Ground state of 4 logarithmic charges on the interval (0, 1) beside 2 fixed charges

4 classical unit charges move on the interval (0, 1), with the pair energy −ln|x − x′|. Each also has the energy U(x) = −(3/2) ln|x| − 2 ln|x − 1|, from a charge 3/2 fixed at 0 and a charge 2 fixed at 1. Find the lowest energy E₀, and how close small clusters come to it from below.

Bounds are rounded outwards (lower ones down, upper ones up). Gaps come from the printed bounds.

With the order fixed, every term is convex, so the energy lies above its tangent plane and a stationary point is that sector's minimum. Following Stieltjes, let y = Π(x − x_i). The force on x_i from the other mobile charges is y″/(2y′), and must equal U′ = −(3/2)/x − 2/(x − 1). So (x² − x)y″ + (7x − 3)y′ vanishes at all 4 zeros of y, and is a multiple of y. The leading power fixes the factor as 40.

The operator acts as x ↦ 7x − 3, x² ↦ 16x² − 8x, x³ ↦ 27x³ − 15x², x⁴ ↦ 40x⁴ − 24x³. Matching powers from the top, each coefficient is the one before times −24/13, −5/8, −8/33, −3/40, so y is proportional to the shifted Jacobi polynomial 143x⁴ − 264x³ + 165x² − 40x + 3, with zeros at 0.136, 0.337, 0.574, 0.8.

The energy needs only symmetric functions. The discriminant Π(x_i − x_j)² is 2⁴·3³·7³·11⁻⁴·13⁻⁶, while |y(0)| = 3·11⁻¹·13⁻¹ and |y(1)| = 7·11⁻¹·13⁻¹. So
E₀ = −2 ln 2 − 3 ln 3 − 3.5 ln 7 + 5.5 ln 11 + 6.5 ln 13,
which lies between 18.367778 and 18.367779.

Cluster bounds, for comparison. Averaging over all subsets of m charges, E is 12/(m(m − 1)) times the mean energy of a subset in the weaker field tU, with t = (m − 1)/3. The same equation gives a subset's minimum. The last column is the gap per pair, relative to the unit coupling.
m | t | polynomial | best positions | minimum | factor | lower bound | gap
2 | 1/3 | 65x² − 60x + 9 | 0.188, 0.735 | 2.61709 | 6 | 15.702 | 44%
3 | 2/3 | 1495x³ − 2070x² + 810x − 81 | 0.154, 0.454, 0.777 | 8.75066 | 2 | 17.501 | 14%